A sum of squares for a compass model on an infinite decorated chain of four sites per cell

Each site has a spin ½ with Pauli matrices X, Y, Z, and a string is a product of these. H is the sum of h over all shifts of the site numbers by multiples of 4. Enclose the ground-state energy per cell, e₀, for
  (a) h = −2Z₁Z₂ − X₁X₃ − 2Y₁Y₄ − 3X₃X₅ − 2Y₃Y₆ − 2Z₃Z₇
  (b) h = Z₁Z₂ + Y₁Y₃ + X₁X₄ + X₃X₅ + X₃X₆ + Z₃Z₇

Bounds are rounded outwards (lower ones down, upper ones up). Unless stated otherwise, percentages come from the rounded numbers as printed.

(a) Giving each term its own lowest eigenvalue, e₀ ≥ −12. The aim is to write the energy as a constant plus squares A†A, whose means cannot be negative. H is unchanged by shifts. Average the ground state over them, and write ≃ between operators that then have equal means. In A†A, two strings with real coefficients leave a cross term only if they commute, and a relative factor i reverses that. Take
  A₁ = 10 − 5X₃X₅ − 5Z₅Z₆ − 6Y₅Y₈ + iX₁Z₃Y₆ − 2iX₃Y₆Z₇ − X₁X₅
    A₁†A₁ = 192 − 100X₃X₅ − 100Z₅Z₆ − 120Y₅Y₈ − 20X₁X₅ − 10X₁Y₃X₅Y₆ + 10X₁X₃ − 10X₁Z₃Z₅X₆ + 20X₃Z₅X₆Z₇ ≃ 192 − 100X₃X₅ − 100Z₁Z₂ − 120Y₁Y₄ − 20X₁X₅ − 10X₁Y₃X₅Y₆ + 10X₁X₃ − 10X₁Z₃Z₅X₆ + 20X₃Z₅X₆Z₇
  A₂ = 6 − 2X₁X₃ − 2X₃X₅ − 4Y₃Y₆ − 4Z₃Z₇ + iY₃Z₅X₆ − iZ₃X₅Y₆
    A₂†A₂ = 78 − 24X₁X₃ − 32X₃X₅ − 44Y₃Y₆ − 48Z₃Z₇ + 8X₁X₅ + 4X₁Z₃Z₅X₆ + 4X₁Y₃X₅Y₆ − 8Z₅Z₆ − 8X₃Z₅X₆Z₇ ≃ 78 − 24X₁X₃ − 32X₃X₅ − 44Y₃Y₆ − 48Z₃Z₇ + 8X₁X₅ + 4X₁Z₃Z₅X₆ + 4X₁Y₃X₅Y₆ − 8Z₁Z₂ − 8X₃Z₅X₆Z₇
Let W = 2A₁†A₁ + 5A₂†A₂, and compare it with the energy term by term:
operator | coefficient in W | in 120h
Z₁Z₂ | 2·(−100) + 5·(−8) = −240 | −240
X₁X₃ | 2·10 + 5·(−24) = −100 | −120
Y₁Y₄ | 2·(−120) = −240 | −240
X₃X₅ | 2·(−100) + 5·(−32) = −360 | −360
Y₃Y₆ | 5·(−44) = −220 | −240
Z₃Z₇ | 5·(−48) = −240 | −240
X₁X₅ | 2·(−20) + 5·8 = 0 | 0
X₁Y₃X₅Y₆ | 2·(−10) + 5·4 = 0 | 0
X₁Z₃Z₅X₆ | 2·(−10) + 5·4 = 0 | 0
X₃Z₅X₆Z₇ | 2·20 + 5·(−8) = 0 | 0
1 | 2·192 + 5·78 = 774 | 0
So 120h ≃ W − 774 − 20X₁X₃ − 20Y₃Y₆. As ⟨W⟩ ≥ 0 and no string's mean exceeds 1 in size, e₀ ≥ (−774 − 20 − 20)/120 = −407/60 ≥ −6.7834.

For an upper bound, take these blocks side by side (unnormalized, with Z = 1 on ↑), repeated every four sites:
  (1 + 5i)|↑↑↑⟩ − 3i|↑↑↓⟩ − 2|↑↓↑⟩ + 6|↑↓↓⟩ − i|↓↑↑⟩ + (1 − i)|↓↑↓⟩ + (1 + i)|↓↓↑⟩ + (1 − i)|↓↓↓⟩ on sites 3, 5 and 6, with ⟨X₃⟩ = 2/41, ⟨Z₃⟩ = 34/41, ⟨X₅⟩ = −1/41, ⟨Y₅⟩ = 29/41, ⟨X₃X₅⟩ = ⟨Y₃Y₆⟩ = 15/41, ⟨Z₅Z₆⟩ = 24/41
  |↑⟩ + i|↓⟩ on site 4, with ⟨Y₄⟩ = 1
A term's mean is the product of its parts' means in the blocks. This gives ⟨h⟩ = −2·(24/41) − (−1/41)·(2/41) − 2·(29/41) − 3·(15/41) − 2·(15/41) − 2·(34/41)·(34/41) = −9731/1681 ≤ −5.7888.

Hence −6.7834 ≤ e₀ ≤ −5.7888, a gap of 17% of the trial energy's depth below the spectrum's mean (at 0). A ring of 12 sites gives −6.170 (uncertified). Of the unrounded lower bound's slack in that ring, in shares rounded to add up, the squares in turn hold 24%, 44%, and the leftover terms 32%.

(b) Term by term, e₀ ≥ −6. Average as before. Take
  A₁ = 2Y₁Z₃X₅ + 3X₃Y₅Z₆ − 3Y₃X₅Z₇ − X₃Z₅Y₇ − 3Y₅Z₆X₈ − 3iX₅X₆ + 3iX₃X₈
    A₁†A₁ = 50 − 12Y₁Y₃Z₅Z₆ − 4Y₁Y₃Y₅Y₇ − 12Y₁Y₃X₅X₈ − 18Z₃Z₅Z₆Z₇ − 18X₃X₈ − 18Z₃X₅Z₇X₈ − 6X₃Y₅X₆Y₇ − 18X₃X₅X₆X₈
  A₂ = 10 + 2Y₁Y₃ + 3X₃X₅ + 3X₃X₆ + 3Z₃Z₇ + 3Z₅Z₆ + Y₅Y₇ + 3X₅X₈
    A₂² = 150 + 40Y₁Y₃ + 60X₃X₅ + 60X₃X₆ + 60Z₃Z₇ + 60Z₅Z₆ + 20Y₅Y₇ + 60X₅X₈ + 12Y₁Y₃Z₅Z₆ + 4Y₁Y₃Y₅Y₇ + 12Y₁Y₃X₅X₈ + 18X₅X₆ + 18X₃X₈ + 6X₃Y₅X₆Y₇ + 18X₃X₅X₆X₈ + 18Z₃Z₅Z₆Z₇ + 18Z₃X₅Z₇X₈ ≃ 150 + 60Y₁Y₃ + 60X₃X₅ + 60X₃X₆ + 60Z₃Z₇ + 60Z₁Z₂ + 60X₁X₄ + 12Y₁Y₃Z₅Z₆ + 4Y₁Y₃Y₅Y₇ + 12Y₁Y₃X₅X₈ + 18X₁X₂ + 18X₃X₈ + 6X₃Y₅X₆Y₇ + 18X₃X₅X₆X₈ + 18Z₃Z₅Z₆Z₇ + 18Z₃X₅Z₇X₈
Let W = A₁†A₁ + A₂²:
operator | in W | in 60h
Z₁Z₂ | 60 | 60
Y₁Y₃ | 60 | 60
X₁X₄ | 60 | 60
X₃X₅ | 60 | 60
X₃X₆ | 60 | 60
Z₃Z₇ | 60 | 60
Y₁Y₃Z₅Z₆ | −12 + 12 = 0 | 0
Y₁Y₃Y₅Y₇ | −4 + 4 = 0 | 0
Y₁Y₃X₅X₈ | −12 + 12 = 0 | 0
Z₃Z₅Z₆Z₇ | −18 + 18 = 0 | 0
X₃X₈ | −18 + 18 = 0 | 0
Z₃X₅Z₇X₈ | −18 + 18 = 0 | 0
X₃Y₅X₆Y₇ | −6 + 6 = 0 | 0
X₃X₅X₆X₈ | −18 + 18 = 0 | 0
X₁X₂ | 18 | 0
1 | 50 + 150 = 200 | 0
So 60h ≃ W − 200 − 18X₁X₂. Thus e₀ ≥ (−200 − 18)/60 = −109/30 ≥ −3.6334.

For an upper bound, start from the uniform mixture with X₁X₄ = X₃X₅ = X₃X₆ = −1, repeated every four sites. With c = cos θ and s = sin θ, U = exp(iθG/2) has U†PU = cP + i·sPG if P anticommutes with G. Apply U, with all its repeats, in turn for
  G = X₃Z₅Y₆, c₁ = 24/25, s₁ = 7/25
  G = Z₁Y₃X₄, c₂ = 24/25, s₂ = −7/25
Only products of the fixed strings have nonzero means in the starting state, so ⟨Z₁Z₂⟩ = −s₁ = −7/25, ⟨Y₁Y₃⟩ = c₁s₂ = −168/625, ⟨X₁X₄⟩ = ⟨X₃X₆⟩ = −c₁c₂ = −576/625, ⟨X₃X₅⟩ = −c₁c₂² = −13824/15625, ⟨Z₃Z₇⟩ = 0. This gives ⟨h⟩ = −7/25 − 168/625 − 576/625 − 13824/15625 − 576/625 ≤ −3.2767.

Hence −3.6334 ≤ e₀ ≤ −3.2767, a gap of 11% of the trial energy's depth below the spectrum's mean (at 0). A ring of 12 sites gives −3.390. The squares hold 50%, 46%, and the leftover terms 4%.